Weighted clusters for the transverse-field Ising ferromagnet on the checkerboard lattice, J = (−1, −1), h = 4

Spins 1/2 with Pauli matrices X, Y, Z sit on the infinite checkerboard lattice (a square lattice with both diagonals in every other square). Its 2D cell has two sites (A1, A2), and A2(1,0) is A2 shifted by (1,0) cells. Each cell's six bonds form two symmetry classes:
class 1, J₁ = −1: A1–A2, A1–A2(1,0), A1–A2(0,1), A1–A2(1,1) (making a connected net)
class 2, J₂ = −1: A1–A1(0,1), A2–A2(1,0) (making chains)
H = Σ J ZᵢZⱼ − h Σ Xᵢ counts each bond once, with h = 4. Bound the ground-state energy per site, e.

Bounds are rounded outwards (lower ones down, upper ones up). Unless stated otherwise, gaps and percentages come from the printed numbers.

Let z₁, z₂ be the means of ⟨ZZ⟩ over each class and x that of ⟨X⟩ over the sites. Then e = −2z₁ − z₂ − 4x. A site's X term anticommutes with its half of its bonds, of norm 3. Their squares add, so e ≥ −√(4² + 3²) ≥ −5.0000.

Any state bounds e from above. These repeat a unit along the given cell vectors, perhaps with commuting or disjoint gates on top, so that interval arithmetic can evaluate them on the infinite lattice.
optimized unit | repeated by | e ≤
two unentangled spins | (1,0) (0,1) | −4.3333
two spins with 6 commuting gates exp(−iθSᶻSᶻ), one a bond, in local axes | (1,0) (0,1) | −4.3669
one 16-site cluster | (2,2) (2,−2) | −4.3578
one 16-site cluster joined by three 4-site gates | (2,−2) (1,3) | −4.3706

For Anderson's cluster bound, spread one cell's total couplings, −4 for z₁, −2 for z₂ and −8 for x, over the matching terms in a cluster, to make an operator W. Averaged over its symmetry copies, ⟨W⟩ = 2e in the ground state, so e ≥ λ/2 for its lowest eigenvalue λ. The weights can be tuned, and other terms added with weights that cancel over equivalent places, since neither changes that average. These are six of 50 clusters tried with tuned weights, each the best trade-off of bound and simplicity in its size range, except III, picked as a weaker contrast:
I, a tetrahedron with one of its twelve neighbours: A1, A2, A1(0,−1), A2(1,0), A2(−1,0)
II, A1 with its six neighbours: A1, A1(0,1), A1(0,−1), A2, A2(1,0), A2(0,1), A2(1,1)
III, a tetrahedron with four of its twelve neighbours: A1, A2, A1(0,−1), A2(1,0), A1(0,1), A2(−1,0), A1(0,−2), A2(2,0)
IV, A1 with its six neighbours and two further sites: A1, A1(0,1), A1(0,−1), A2, A2(1,0), A2(0,1), A2(1,1), A1(1,0), A1(−1,0)
V, A1 with its six neighbours and four further sites: A1, A1(0,1), A1(0,−1), A2, A2(1,0), A2(0,1), A2(1,1), A2(0,−1), A2(1,−1), A2(0,2), A2(1,2)
VI, a class-1 square with its eight neighbours: A1, A2, A1(−1,0), A2(0,1), A1(0,1), A1(0,−1), A2(1,0), A2(−1,0), A1(−1,1), A1(−1,−1), A2(1,1), A2(−1,1)

The table has certified lower bounds on e, with the number of free weights in brackets. The gap is from a row's best bound to the best trial state's energy, relative to that energy's magnitude, 4.3706.
cluster | sites | bonds by class | equal weights | tuned weights | added pair terms | added three-site terms | gap | seconds
I | 5 | 4+3 | −4.6760 | −4.5453 (6) | −4.5422 (12) | −4.5422 (26) | 3.9% | 0.1
II | 7 | 8+4 | −4.5473 | −4.4607 (4) | −4.4601 (8) | −4.4601 (20) | 2.0% | 0.3
III | 8 | 4+6 | −4.9218 | −4.4879 (2) | −4.4651 (4) | −4.4651 (6) | 2.2% | 0.4
IV | 9 | 12+4 | −4.5403 | −4.4382 (6) | −4.4295 (21) | −4.4292 (87) | 1.3% | 6
V | 11 | 12+6 | −4.5629 | −4.4243 (7) | −4.4111 (24) | −4.4110 (127) | 0.92% | 47
VI | 12 | 16+8 | −4.4959 | −4.4109 (3) | −4.4024 (13) | not run | 0.73% | 3
On VI, tuned weights close 68% of the gap from −4.4959 and added pair terms 6.8%.

Number the sites of VI from 1 to 12. Each row's terms share its weight evenly.
for | terms | equal weight | mean in a ground state of that W | tuned weight
z₁ | 1–2, 1–4, 2–3, 3–4 | −1 | 0.562 | −2.2
z₁ | 1–7, 1–11, 2–6, 2–10, 3–8, 3–12, 4–5, 4–9 | −2 | 0.465 | −1.8
z₁ | 5–11, 6–7, 8–10, 9–12 | −1 | 0.408 | 0
z₂ | 1–5, 1–6, 2–7, 2–8, 3–9, 3–10, 4–11, 4–12 | −2 | 0.465 | −2
x | 1, 2, 3, 4 | −8/3 | 0.667 | −5.8
x | 5, 6, 7, 8, 9, 10, 11, 12 | −16/3 | 0.822 | −2.2
Equal weights let x be 0.667 on site 1 but 0.822 on the equivalent site 5. Tuning gives these two terms the weights −1.5 and −0.28, and both means become 0.760 in a mixture of the tuned W's lowest states. With these rounded weights, interval Cholesky factorization proves W ≥ −8.8217, so e ≥ −4.4109.

That optimum still tells apart operators that the lattice makes equivalent. Added terms equalize the sets (a), (b) and (c) in turn, each the best of up to four tried, using four of the ten further free weights.
set | added terms | mean just before its turn | weight
(a) | Z₁Z₈, Z₁Z₁₂, Z₃Z₇, Z₃Z₁₁, Z₂Z₅, Z₄Z₆, Z₂Z₉, Z₄Z₁₀ | 0.411 | −0.2
(a) | Z₅Z₇, Z₅Z₁₂, Z₆Z₈, Z₆Z₁₁, Z₈Z₉, Z₉Z₁₁, Z₇Z₁₀, Z₁₀Z₁₂ | 0.443 | 0.2
(b) | Y₁Y₂, Y₁Y₄, Y₂Y₃, Y₃Y₄ | −0.093 | −0.24
(b) | Y₁Y₇, Y₁Y₁₁, Y₃Y₈, Y₃Y₁₂, Y₄Y₅, Y₂Y₆, Y₄Y₉, Y₂Y₁₀ | −0.082 | −0.27
(b) | Y₅Y₁₁, Y₆Y₇, Y₉Y₁₂, Y₈Y₁₀ | −0.073 | 0.51
(c) | Z₂Z₄, Z₁Z₃ | 0.423 | −0.2
(c) | Z₇Z₁₁, Z₈Z₁₂, Z₅Z₉, Z₆Z₁₀ | 0.445 | 0.2
The six earlier weights are now −2.47, −2.51, 0.98, −2, −7.1, −0.9. With this rounding, W ≥ −8.8057, so e ≥ −4.4029, a gain of 0.008. With unrounded weights, the three steps bring 43%, 43% and 14% of the gain. The table's −4.4024 comes from a separate certificate, with all 13 free weights tuned to seven decimals.

The best lower bound is the table's entry for VI with added pair terms, whose certificate isn't printed. So −4.4024 ≤ e ≤ −4.3706, which is 0.0373 to 0.0691 below the unentangled state's −4.3333. Quantum Monte Carlo on 968 sites at temperature 1/10 gives an uncertified −4.3708 ± 0.0013.
uncertified mean | optimum of cluster VI | best trial state | difference × coefficient in e
z₁ | 0.4575 | 0.5124 | −0.1098
z₂ | 0.4627 | 0.5120 | −0.0493
x | 0.7562 | 0.7085 | 0.1908
The last column adds up to 0.0317, which differs from cluster VI's gap of 0.0318 owing to rounding.

Retuning cluster V, without added terms, at other values of h gives these bounds, beside its uncertified means:
h | e ≥ | z₁ | z₂ | x
1 | −3.0836 | 0.97 | 0.97 | 0.17
2 | −3.3365 | 0.89 | 0.89 | 0.34
3 | −3.7710 | 0.72 | 0.72 | 0.54
5 | −5.2692 | 0.25 | 0.26 | 0.90
6 | −6.1966 | 0.17 | 0.17 | 0.95
8 | −8.1287 | 0.10 | 0.10 | 0.98
Used as a trial state at another h, the original ground state has energy e + (−x)(h − 4), which can't be below that row's bound. Since e ≤ −4.3706, h = 5 gives x ≤ (−5.2692 + 4.3706)/(−1) ≤ 0.899 and h = 3 gives x ≥ (−3.7710 + 4.3706)/1 ≥ 0.599.